Raising a 2-RDM bound without knowing the answer: 10 electrons in 8 orbitals of the anion [NH-]C1=NCC1 with its N1–C2 bond stretched to 2.95 Å

The anion C₃H₅N₂⁻ (SMILES [NH-]C1=NCC1, with its heavy atoms numbered from the left), with its N1–C2 bond stretched from 1.30 to 2.95 Å. Its heavy atoms lie in the xy plane. Bond lengths in Å: C2–N3 1.34; N1–H6 1.03. We keep 10 electrons in 8 localized RHF/6-31G orbitals, and freeze the other 28. Filled in the mean field: 1 = σ(N1–H6), 2 = s(N1), 3 = sp(C2), 4 = πz(C2–N3), 5 = pz(N1). Empty: 6 = p(N1), 7 = πz*(C2–N3), 8 = σ*(N1–H6).

H = Σ h_pq E_pq + ½ Σ (pq|rs)(E_pq E_rs − δ_qr E_ps), where E_pq = a_p†a_q + b_p†b_q, and a and b annihilate up and down electrons. Our bounds are for this finite model, defined by these rounded integrals, with h_pq = h_qp, (pq|rs) = (qp|rs) = (rs|pq) and all others zero. Repulsion integrals under 5 were replaced by their mean field. All energies are in millihartree.
h11 = −4101, h22 = −4164, h33 = −2802, h44 = −2165, h55 = −3841, h66 = −3880, h77 = −2102, h88 = −3073, h12 = −311, h13 = −6, h16 = −25, h18 = −630, h23 = −36, h26 = −78, h28 = 5, h36 = −297, h38 = 1, h45 = −3, h47 = −231, h57 = 44, h68 = −16
(11|11) = 747, (11|22) = 489, (11|33) = 216, (11|44) = 136, (11|55) = 549, (11|66) = 541, (11|77) = 151, (11|88) = 671, (22|22) = 745, (22|33) = 243, (22|44) = 142, (22|55) = 632, (22|66) = 626, (22|77) = 164, (22|88) = 493, (33|33) = 588, (33|44) = 332, (33|55) = 234, (33|66) = 286, (33|77) = 448, (33|88) = 210, (44|44) = 494, (44|55) = 141, (44|66) = 167, (44|77) = 463, (44|88) = 133, (55|55) = 662, (55|66) = 590, (55|77) = 161, (55|88) = 519, (66|66) = 656, (66|77) = 198, (66|88) = 514, (77|77) = 529, (77|88) = 149, (88|88) = 653
(12|12) = 23, (15|15) = 43, (16|16) = 42, (18|18) = 176, (23|23) = 7, (25|25) = 110, (26|26) = 106, (28|28) = 47, (34|34) = 18, (36|36) = 56, (37|37) = 53, (47|47) = 135, (56|56) = 32, (58|58) = 25, (68|68) = 26
(11|12) = 41, (11|18) = 41, (11|28) = 61, (11|36) = 84, (11|47) = 16, (11|57) = −8, (11|68) = 5, (22|12) = −9, (22|16) = −5, (22|18) = 149, (22|26) = −5, (22|28) = −65, (22|36) = 98, (22|38) = −5, (22|47) = 22, (22|57) = −9, (22|68) = −9, (33|16) = 12, (33|18) = 24, (33|23) = 6, (33|26) = 30, (33|28) = −8, (33|36) = −98, (33|38) = 9, (33|47) = 106, (44|16) = 6, (44|18) = 6, (44|26) = 14, (44|36) = −54, (44|38) = 5, (44|47) = −70, (55|12) = 33, (55|18) = 142, (55|36) = 91, (55|38) = −5, (55|47) = 20, (55|57) = −10, (66|12) = 33, (66|16) = 7, (66|18) = 148, (66|26) = 14, (66|36) = 91, (66|47) = 30, (66|57) = −8, (77|16) = 7, (77|18) = 10, (77|26) = 18, (77|36) = −82, (77|38) = 8, (77|47) = 27, (88|12) = 22, (88|18) = 19, (88|28) = 45, (88|36) = 78, (88|47) = 16, (88|57) = −7
(12|18) = 26, (12|28) = 26, (12|36) = 7, (13|16) = 10, (13|26) = 9, (13|68) = 6, (15|25) = 40, (15|58) = 27, (16|23) = 9, (16|26) = 38, (16|38) = 6, (16|68) = 29, (18|28) = −17, (18|36) = 28, (23|26) = 26, (23|68) = 5, (25|56) = 5, (25|58) = 21, (26|28) = −6, (26|68) = 22, (34|37) = 30, (34|67) = −8, (35|56) = 8, (36|47) = −25, (37|46) = −7, (37|67) = −14, (38|68) = 5

We want a good lower bound on the energy E of the lowest singlet, and will compare with a trial state only at the end. The variational 2-RDM (two-electron reduced density matrix) lower bound, or bootstrap, is a semidefinite program. Its unknowns are the one- and two-body moments (expectation values), and it minimizes ⟨H⟩ under conditions that the true state meets. The moments that it finds, the minimizer, need not be those of any state. They can be taken real, and averaged over spin rotations and the changes of orbitals' signs that leave H unchanged. We start with the sum rules ⟨N⟩ = 10, ⟨E_pq N⟩ = 10⟨E_pq⟩ and ⟨S²⟩ = 0, and with ⟨O†O⟩ ≥ 0 for every O that removes two electrons (the P condition), adds two (Q) or moves one (G). At each step we try further conditions, going on to larger ones, up to a limit, if none gains much. We shortlist them by their results, and from that list keep the cheapest that gains at least half as much as the best.

For orbital 1, say, α1 = a1†a1, β1 = b1†b1, α1′ = 1 − α1, n1 = E11, m1 = 2 − n1, S1 is its spin, and z1, s1 and d1 project on zero, single and double occupation. Numbers are computed in floating point unless they are called proved. Proved bounds are rounded outwards. Unproved energies and gains can be off by 1 in their last digit, as we round them so that they add up. Working uses the printed numbers, an expectation value given without working uses the unrounded moments, and a 0 may be a small number rounded.

Step 1. P, Q and G give −18950.141. We show a few of the moments, rounded, in units of 10⁻⁴.
moment | meaning | minimizer
n6 | electrons in p(N1) | 2368
m3 | holes in sp(C2) | 1431
n7 | electrons in πz*(C2–N3) | 1364
m5n6 | holes in pz(N1) times electrons in p(N1) | 2142
m3n6 | holes in sp(C2) times electrons in p(N1) | 2095
m4n7 | holes in πz(C2–N3) times electrons in πz*(C2–N3) | 1735
S3·S6 | spin correlation of sp(C2) and p(N1) | −497
S6·S7 | spin correlation of p(N1) and πz*(C2–N3) | −277
S3·S7 | spin correlation of sp(C2) and πz*(C2–N3) | 218
E74² | a pair from πz(C2–N3) to πz*(C2–N3) | −3685
E63² | a pair from sp(C2) to p(N1) | −2932
E65² | a pair from pz(N1) to p(N1) | −2922

Erdahl's T1 condition is ⟨O†O + OO†⟩ ≥ 0 for any sum O of products of three annihilators. The three-body terms cancel. T2 is like T1, but for products of a creator followed by two annihilators. The negative eigenvalues of the whole T1 matrix, over spin orbitals, add up to −3872 in those units, with most weight on products of the orbitals 347 (18%), 367 (12%), 566 (11%) and 377 (7%). Those of T2 add up to −23873, led by 6†47 (5%), 3†56 (4%), 5†37 (4%) and 6†37 (3%).

To find the numbered tests, we scan thousands of simple inequalities at the minimizer, and pick a few that it breaks, favouring short ones with a large estimated gain.

(1) The spin of sp(C2) can couple to πz*(C2–N3) only while that holds one electron, and S3·S7 is −¾ in a singlet and ¼ in a triplet. So S3·S7 ≤ ¼ s7.
⟨¼ s7 − S3·S7⟩ = ¼(356) − 218 = −129, which is impossible.

(2) W = S6·S7 − 3 S3·S7 vanishes unless πz*(C2–N3) has an unpaired electron. If only orbital 6 has one too, W ≥ −¾, and if only 3 has, W ≥ −¾. If both have, W is −½ in the quartet and ½ ± ½√13 in the doublets. So, rounding down, W ≥ −(11/8) s7.
⟨(11/8) s7 + S6·S7 − 3 S3·S7⟩ = (11/8)(356) + (−277) − 3(218) = −441.5, which is impossible.

Braces limit O to some orbitals. Three sets in braces give the orbitals for each of O's three factors. Doublet or quartet limits O to that spin. We can ask that a few orbitals have a positive reduced density matrix, with only the electron numbers and spins that the other orbitals can complete. Its higher moments are new unknowns, shared with any other condition on those orbitals. The Brillouin conditions are ⟨[H, E_pq]⟩ = 0, which holds in any eigenstate.
A condition's cost is its number of Lagrange multipliers: one for an equation or inequality, and r(r + 1)/2 for each spin block with r rows, which makes 6304 for P, Q and G. Its least eigenvalue is that of its matrix at the current minimizer, in the moments' units, with a row for each distinct product of operators. Its gain is the rise in the bound when we add it and solve again. A density matrix has a row for each allowed state. Higher moments are chosen to make the least eigenvalue as large as possible, even where kept conditions share them.
To search for good orbitals for a type of condition, we estimate the gains of many choices, solve with up to three of the most promising, and list the best. Other candidates may just take the orbitals of a numbered test. In all we solve with 12 conditions, and list 10.
condition | cost | least eigenvalue | gain
(1) alone | 1 | – | 1.598
T1 on {4}{7}{3,6} | 13 | −274 | 4.021
density matrix of {3,7} | 15 | −65 | 1.598
Brillouin conditions | 28 | – | 0.000
density matrix of {3,6,7} | 105 | −24 | 4.200
density matrix of {3,4,7} | 105 | −17 | 5.629
doublet T2 on {3,4,7}†{7}{3,6,7} | 120 | −221 | 1.991
doublet T1 on {6,7}{3,4,7}{3,4,7} | 120 | −279 | 4.474
T1 on {3,4,6,7} | 220 | −293 | 6.422
(2) for every choice of orbitals | 336 | – | 1.365
Nothing comes from the Brillouin conditions, since P, Q and G are the same in any orbitals, so that no rotation of the minimizer can lower its energy. We keep T1 on {4}{7}{3,6}, and the bound rises to −18946.120.

Step 2. From here on we mostly pick moments that have changed a lot, or that a test below depends on.
moment | meaning | last minimizer | minimizer
d7 | πz*(C2–N3) doubly occupied | 504 | 420
n8 | electrons in σ*(N1–H6) | 331 | 328
S3·S5 | spin correlation of sp(C2) and pz(N1) | −216 | 10
S3·S7 | spin correlation of sp(C2) and πz*(C2–N3) | 218 | 30
E65² | a pair from pz(N1) to p(N1) | −2922 | −3204

The negative eigenvalues of T1 add up to −2791, led by 566 (13%), 377 (9%), 367 (8%) and 366 (7%).

(3) The spin of σ*(N1–H6) can't pair fully with σ(N1–H6) and p(N1) at once. They have spin j ≤ 1, and its product with a spin ½ is at least −(j + 1)/2. So S8·(S1 + S6) ≥ −s8.
⟨s8 + S1·S8 + S6·S8⟩ = 20 + (−14) + (−33) = −27, which is impossible.

(4) X = m3 + m4 − n7, or 4 less the electrons in sp(C2), πz(C2–N3) and πz*(C2–N3), takes integer values, so X² ≥ X.
⟨X⟩ = ⟨m3 + m4 − n7⟩ = 1210 + 821 − 1291 = 740
⟨X²⟩ = ⟨m3 + m4 + n7 + 2 z3 + 2 z4 + 2 d7 + 2 m3m4 − 2 m3n7 − 2 m4n7⟩ = 1210 + 821 + 1291 + 2(311) + 2(340) + 2(420) + 2(503) − 2(1344) − 2(1558) = 666
⟨½X(X − 1)⟩ = ½(666) − ½(740) = −37, which is impossible.

(5) An odd number of electrons in σ(N1–H6), s(N1) and σ*(N1–H6) leaves a net spin. With Y = m1 + m2 − n8 − 1 and T = S1 + S2 + S8, Y + 2Tz is odd, so its square is at least 1, and averaging over rotations gives 3Y² + 4T² ≥ 3.
⟨Y²⟩ = ⟨1 − m1 − m2 + 3 n8 + 2 z1 + 2 z2 + 2 d8 + 2 m1m2 − 2 m1n8 − 2 m2n8⟩ = 10000 − 318 − 251 + 3(328) + 2(139) + 2(97) + 2(154) + 2(102) − 2(593) − 2(191) = 9831
⟨T²⟩ = ⟨¾ s1 + ¾ s2 + ¾ s8 + 2 S1·S2 + 2 S1·S8 + 2 S2·S8⟩ = ¾(40) + ¾(56) + ¾(20) + 2(−18) + 2(−14) + 2(2) = 27
⟨3Y² + 4T² − 3⟩ = 3(9831) + 4(27) − 30000 = −399, which is impossible.

We solve with 15 conditions, and list 11.
condition | cost | least eigenvalue | gain
(5) alone | 1 | – | 0.234
(3) alone | 1 | – | 0.098
(4) for every choice of orbitals | 56 | – | 0.109
(5) for every choice of orbitals | 56 | – | 0.385
density matrix of {3,4,7} | 105 | −8.8 | 2.076
T1 on {3,4}{3,7}{4,6,7} | 130 | −70 | 1.923
(3) for every choice of orbitals | 168 | – | 0.102
T1 on {3,4,6,7} | 220 | −140 | 2.401
density matrices of {1,2,8}, {1,6,8} and {3,4,7} | 315 | −8.8 | 4.599
density matrices of all pairs | 420 | −12 | 0.240
doublet T1 on {3,7}{3,4,5}{4,5,6,7} | 435 | −74 | 2.032
We keep T1 on {3,4,6,7}, and the bound rises to −18943.719.

Step 3.
moment | meaning | last minimizer | minimizer
n8 | electrons in σ*(N1–H6) | 328 | 323
z3 | sp(C2) empty | 311 | 239
m3m4 | holes in sp(C2) times holes in πz(C2–N3) | 503 | 240
m3n7 | holes in sp(C2) times electrons in πz*(C2–N3) | 1344 | 984
E74² | a pair from πz(C2–N3) to πz*(C2–N3) | −3475 | −3498

The negative eigenvalues of T1 add up to −2239, led by 566 (15%), 158 (7%), 367 (7%) and 366 (6%). Those of T2 add up to −17362, led by 3†56 (4%), 5†37 (3%), 6†18 (3%) and 3†36 (2%).

(6) An orbital that is empty or doubly occupied acts as a spin ½ (Anderson's pseudospin), which adding a pair flips. W = ¼[(n3 − 1)(n5 − 1) + (E35² + E53²)] is a product of the pseudospins of sp(C2) and pz(N1). It is ¼ or −¾ if neither is singly occupied, and otherwise 0. So W ≤ ¼(1 − s3).
⟨¼(1 − s3) − W⟩ = ⟨¼ m5 + ½ z3 − ¼ m3m5 − ½ E53²⟩ = ¼(938) + ½(239) − ¼(617) − ½(461) ≈ −31, which is impossible.

(7) This tests the amplitude for moving a pair from σ(N1–H6) to s(N1) with the T1 operators u = a1b1a8 and v = a2b2a8, writing (u,v) for ⟨u†v + vu†⟩.
(u,u) = ⟨α1β1α8 + α1′β1′α8′⟩ = ⟨½ n8 + z1 − ½ m1n8⟩ = ½(323) + 137 − ½(586) = 5.5
(v,v) = ⟨α2β2α8 + α2′β2′α8′⟩ = ⟨½ n8 + z2 − ½ m2n8⟩ = ½(323) + 100 − ½(185) = 169
(u,v) = ⟨a2†b2†b1a1⟩ = ⟨½ E21²⟩ = ½(157) = 78.5
For O = 3u − v, (O,O) = 9(5.5) + 169 − 6(78.5) = −252.5, which is impossible.

We solve with 15 conditions, and list 11.
condition | cost | least eigenvalue | gain
(6) alone | 1 | – | 0.030
T1 on {8}{1,2}{1,2} | 11 | −29 | 0.640
Brillouin conditions | 28 | – | 0.016
(6) for every choice of orbitals | 56 | – | 0.030
density matrix of {1,2,8} | 105 | −2.9 | 1.802
quartet T2 on {1,2,6,8} | 300 | −52 | 2.229
density matrices of {1,2,8}, {1,6,8} and {3,4,7} | 315 | −3.3 | 3.065
density matrices of {1,2,8}, {1,6,8} and {3,5,6} | 315 | −9.5 | 3.342
doublet T1 on {1,2,6}{1,2,5,8}{1,2,5,8} | 595 | −33 | 1.559
T1 on {1,2,6}{1,2,5,8}{1,2,5,8} | 650 | −33 | 1.695
density matrix of {3,4,6,7} | 902 | −3.1 | 7.464
We keep the density matrix of {3,4,6,7}, and the bound rises to −18936.255.

Step 4.
moment | meaning | last minimizer | minimizer
m3 | holes in sp(C2) | 1072 | 439
n8 | electrons in σ*(N1–H6) | 323 | 312
z1 | σ(N1–H6) empty | 137 | 131
S3·S6 | spin correlation of sp(C2) and p(N1) | −387 | −127
E62² | a pair from s(N1) to p(N1) | −1668 | −1804

The negative eigenvalues of T1 add up to −1264, led by 168 (10%), 138 (8%), 148 (8%) and 566 (6%). Those of T2 add up to −9165, led by 6†18 (3%), 5†18 (3%), 2†18 (2%) and 8†18 (2%).

(8) This tests the amplitude for moving a pair from σ(N1–H6) to s(N1) with the T1 operators u = a1b1a8, v = a2b2a8 and w = a5b5a8.
(u,u) = ⟨α1β1α8 + α1′β1′α8′⟩ = ⟨½ n8 + z1 − ½ m1n8⟩ = ½(312) + 131 − ½(566) = 4
(v,v) = ⟨α2β2α8 + α2′β2′α8′⟩ = ⟨½ n8 + z2 − ½ m2n8⟩ = ½(312) + 108 − ½(152) = 188
(w,w) = ⟨α5β5α8 + α5′β5′α8′⟩ = ⟨½ n8 + z5 − ½ m5n8⟩ = ½(312) + 316 − ½(92) = 426
(u,v) = ⟨a2†b2†b1a1⟩ = ⟨½ E21²⟩ = ½(159) = 79.5
(u,w) = ⟨a5†b5†b1a1⟩ = ⟨½ E51²⟩ = ½(217) = 108.5
(v,w) = ⟨a5†b5†b2a2⟩ = ⟨½ E52²⟩ = ½(340) = 170
For O = 9u − 2v − w, (O,O) = 81(4) + 4(188) + 426 − 36(79.5) − 18(108.5) + 4(170) = −2633, which is impossible.

We solve with 25 conditions, and list 12. From a long list like this one we also drop some at random, but never the best of all.
condition | cost | least eigenvalue | gain
T1 on {8}{1,2,5}{1,2,5} | 51 | −32 | 0.708
T1 on {6,8}{1,2,6}{1,2,8} | 181 | −33 | 0.894
density matrix of {1,2,5,8} | 902 | −1.1 | 2.676
density matrix of {1,2,3,8} | 902 | −1.3 | 2.732
doublet T2 on {1,2,3,6,7,8}†{8}{1,2,3,6} | 1176 | −38 | 0.830
quartet T2 on {1,2,3,6,8} | 1275 | −43 | 3.031
density matrices of {1,2,3,8} and {1,2,4,8} | 1804 | −1.3 | 2.770
T2 on {1,2,6,8}†{1,3,8}{2,3,8} | 1896 | −32 | 2.042
T1 on {1,2,5,6,7,8} | 2695 | −37 | 1.450
doublet T2 on {1,2,3,6,8}†{6,8}{1,2,3,8} | 2850 | −45 | 1.328
T1 on {1,2,3,5}{1,5,6,8}{2,6,7,8} | 4098 | −38 | 1.488
T1 on {1,2,3,5,6,7,8} | 6958 | −41 | 1.873
We keep the density matrix of {1,2,3,8}, and the bound rises to −18933.523.

Step 5.
moment | meaning | last minimizer | minimizer
m5 | holes in pz(N1) | 731 | 828
m1m2 | holes in σ(N1–H6) times holes in s(N1) | 115 | 43
m1n7 | holes in σ(N1–H6) times electrons in πz*(C2–N3) | 225 | 80
E86 | an electron from p(N1) to σ*(N1–H6) | 49 | 118
E65² | a pair from pz(N1) to p(N1) | −3303 | −3669

The negative eigenvalues of T1 add up to −975, led by 148 (13%), 567 (10%), 566 (7%) and 128 (6%). Those of T2 add up to −6206, led by 6†18 (4%), 7†18 (3%), 5†18 (3%) and 8†68 (2%).

(9) This tests the amplitude for moving an electron from p(N1) to σ*(N1–H6) with the T1 operators u = a1a2a8 and v = a1a2a6.
(u,u) = ⟨α1α2α8 + α1′α2′α8′⟩ = ⟨½ n8 + ¼ m1m2 − ¼ m1n8 − ¼ m2n8 + ⅓ S1·S2 + ⅓ S1·S8 + ⅓ S2·S8⟩ = ½(307) + ¼(43) − ¼(515) − ¼(100) + ⅓(−11) + ⅓(−16) + ⅓(−2) ≈ 0.8
(v,v) = ⟨α1α2α6 + α1′α2′α6′⟩ = ⟨½ n6 + ¼ m1m2 − ¼ m1n6 − ¼ m2n6 + ⅓ S1·S2 + ⅓ S1·S6 + ⅓ S2·S6⟩ = ½(1297) + ¼(43) − ¼(189) − ¼(347) + ⅓(−11) + ⅓(3) + ⅓(−7) ≈ 520
(u,v) = ⟨a8†a6 − a8†a6α1′ − a8†a6α2′⟩ = ⟨½ E86 − ⅙ E86m1 − ⅙ E86m2 − ⅙ E81E16 − ⅙ E82E26⟩ = ½(118) − ⅙(45) − ⅙(−41) − ⅙(20) − ⅙(−19) ≈ 58
For O = 13u − v, (O,O) = 169(0.8) + 520 − 26(58) ≈ −853, which is impossible.

We solve with 15 conditions, and list 11.
condition | cost | least eigenvalue | gain
(9) with any coefficients | 3 | −5.2 | 0.077
Brillouin conditions | 28 | – | 0.066
T1 on {1,2,6,8} | 220 | −17 | 0.353
density matrix of {1,2,6,8} | 902 | −1.3 | 1.214
quartet T2 on {1,2,3,6,8} | 1275 | −50 | 0.983
doublet T1 on {1,5,6,8}{1,2,3,6,8}{2,3,5,6,7,8} | 4950 | −45 | 0.740
T1 on {1,2,3,4,5,6,8} | 6958 | −47 | 0.801
doublet T2 on {1,3,5,6,8} | 7875 | −62 | 0.439
quartet T2 on {1,3,5,6,8}†{1,3,4,5,6,7,8}{2,3,4,5,6,7,8} | 9870 | −51 | 1.044
all of T1 | 15792 | −49 | 0.958
doublet T2 on {1,3,4,5,6,7,8}†{6,7,8}{1,3,4,5,6,7,8} | 26796 | −57 | 0.705
We keep the density matrix of {1,2,6,8}, and the bound rises to −18932.309.

We stop here, as the conditions' gains have become small next to their total so far.

How much is still missing? The bound has risen by 17.832, while the sum of T2's negative eigenvalues, in units of 10⁻³, has gone from −2387 to −541. But that sum can't see what T2 itself misses, so a small one doesn't mean a small gap. To know, we need an upper bound.
A configuration lists the number of electrons in each orbital. The upper bound comes from a trial state, here the lowest singlet eigenvector, at −18930.503. Its main configurations, with their weights rounded down, are 22222000 88.7%, 22220200 3.4%, 22202020 2.7%, 02222002 0.90%, 20222200 0.76%, 22122100 0.71%. So the gap was 19.638 and is now 1.806, with 91% of it closed.

T2′ extends T2 by letting each of its two squares add its own single annihilators, on any of the same orbitals, to O.
These five additions cost 2939. Leaving out each addition in turn would lose 0.000, 0.000, 6.966, 0.408 and 1.214. So T1 on {3,4,6,7}, for one, could now be dropped. For comparison, P, Q and G would leave 9.324 with all of T1 at a cost of 15792, or 0.798 with all of T2′ at a cost of 164856.

For the conditions that we kept, the Lagrange multipliers write H as a constant plus terms with nonnegative expectation values (a sum-of-squares certificate, too long to print). Rounding them and the trial state, checking in exact arithmetic and rounding the result outwards proves −18932.309 ≤ E ≤ −18930.503.
Evaluating the certificate in the trial state shows where the remaining gap is, rounded so as to add up: 0.095 in P, 0.308 in Q, 0.891 in G, 0.281 in the density matrix of {3,4,6,7}, 0.149 in the density matrix of {1,2,3,8} and 0.082 in the density matrix of {1,2,6,8}. The other conditions have under 0.001 each.